Three to six bosons of nucleon mass with a Morse force: energy bounds

N bosons of nucleon mass move in the three-dimensional continuum at zero total momentum, with H = Σpᵢ²/2m + Σv(rᵢⱼ) and
v(r) = 600 exp(−3r) − 274 exp(−1.5r).
Energies are in MeV and lengths in fm, with ħ²/m = 41.47. N = 3 and 4 model the triton and ⁴He, whose spin and isospin allow a symmetric function of space; N = 5 and 6 are not nuclei. Bound the ground-state energy E for N = 3 to 6, and decide which clusters are stable.

Bounds and ranges are rounded outwards (lower ends down, upper ends up), with pair levels rounded down, and ⟨h⟩ and its terms up. Percentages come from the printed numbers, and those after ≤ are rounded up.

Pair bounds. E is at least the number of pairs times the lowest level of h = −a∇² + v. Dropping each pair's overall motion gives a = 41.47/(N − 1); the Hall–Post identity Σ(pᵢ − pⱼ)² = NΣpᵢ² − (Σpᵢ)² drops nothing and gives a = 82.94/N. From above, exp(−Σrᵢⱼ²/2Ns) gives each pair ⟨h⟩ = 3a/4s + ⟨v⟩. Percentages are gaps to the best upper bound, relative to its size.

N = 3. With a = 20.735, E ≥ 3 × (−4.296) = −12.888 (125%); with a ≈ 27.65, E ≥ 3 × (−2.192) = −6.576 (15%, 0.02 s). At s = 2.74, E ≤ 3 × (7.568 − 8.833) = −3.795; a function of Σrᵢⱼ² reaches −5.153.

N = 4. With a ≈ 13.82, E ≥ 6 × (−7.60) = −45.60 (92%); with a = 20.735, E ≥ 6 × (−4.30) = −25.80 (8.7%, 0.02 s). At s = 1.89, E ≤ 6 × (8.229 − 11.800) = −21.426; a function of Σrᵢⱼ² reaches −22.439.

N = 5. With a ≈ 10.37, E ≥ 10 × (−9.95) = −99.50 (75%); with a = 16.588, E ≥ 10 × (−6.10) = −61.00 (7.0%, 0.02 s). At s = 1.54, E ≤ 10 × (8.079 − 13.478) = −53.990; a function of Σrᵢⱼ² reaches −54.688.

N = 6. With a = 8.294, E ≥ 15 × (−11.69) = −175.35 (64%); with a ≈ 13.82, E ≥ 15 × (−7.60) = −114.00 (6.7%, 0.01 s). At s = 1.35, E ≤ 15 × (7.680 − 14.519) = −102.585; a function of Σrᵢⱼ² reaches −103.056.

Upper bounds from sums of K Gaussians exp(−Σcᵢⱼrᵢⱼ²), symmetrized as needed:
system | K | E ≤ | gap to the best lower bound | time
N = 3 | 1 | −3.797 | 48% | 0.02 s
N = 3 | 4 | −5.710 | 15% | 0.1 s
N = 3 | 12 | −5.733 | 15% | 1.1 s
N = 3 | 32 | −5.734 | 15% | 6.2 s
N = 4 | 1 | −21.43 | 18% | 0.02 s
N = 4 | 4 | −23.70 | 8.8% | 0.7 s
N = 4 | 10 | −23.73 | 8.7% | 3.4 s
N = 4 | 24 | −23.73 | 8.7% | 25 s
N = 5 | 1 | −53.99 | 12% | 0.07 s
N = 5 | 2 | −56.47 | 7.9% | 1.4 s
N = 5 | 6 | −56.99 | 7.0% | 14 s
N = 5 | 14 | −57.01 | 7.0% | 68 s
N = 6 | 1 | −102.5 | 11% | 0.5 s
N = 6 | 2 | −106.3 | 7.2% | 17 s
N = 6 | 4 | −106.7 | 6.8% | 74 s
N = 6 | 7 | −106.8 | 6.7% | 196 s
Temple's inequality is not used, as it needs ⟨H²⟩, which for this potential and these states was not available in closed form.

Uncertified moments, in h's lowest level / in the last trial state:
N | ⟨T⟩ | rms r | R: probability of r < R
3 | 19.85 / 20.48 | 3.624 / 3.340 | 1.2: 0.097 / 0.094; 2.6: 0.492 / 0.495; 6.8: 0.951 / 0.973
4 | 47.07 / 47.99 | 2.663 / 2.508 | 1: 0.089 / 0.088; 2.1: 0.503 / 0.498; 4.7: 0.948 / 0.972
5 | 82.09 / 81.28 | 2.268 / 2.192 | 0.96: 0.099 / 0.102; 1.8: 0.475 / 0.460; 3.9: 0.949 / 0.968
6 | 123.7 / 118.7 | 2.048 / 2.019 | 0.91: 0.098 / 0.103; 1.7: 0.492 / 0.469; 3.5: 0.952 / 0.965
Dividing ⟨h⟩'s excess by h's even-parity gap bounds the chance that a pair is outside that level: (−1.9113 + 2.192)/2.192 ≤ 13% for N = 3, (−3.955 + 4.30)/4.30 ≤ 8.1% for N = 4, (−5.701 + 6.10)/6.10 ≤ 6.6% for N = 5 and (−7.120 + 7.60)/7.60 ≤ 6.4% for N = 6.

Results. Two particles have energy in [−0.21283, −0.21282] MeV. For N = 3, −6.576 ≤ E ≤ −5.734: it is 5.52 to 6.37 MeV below its lowest break-up threshold. For N = 4, −25.80 ≤ E ≤ −23.73: it is 17.1 to 20.1 MeV below its lowest break-up threshold. For N = 5, −61.00 ≤ E ≤ −57.01: it is 31.2 to 37.3 MeV below its lowest break-up threshold. For N = 6, −114.00 ≤ E ≤ −106.8: it is 45 to 57 MeV below its lowest break-up threshold.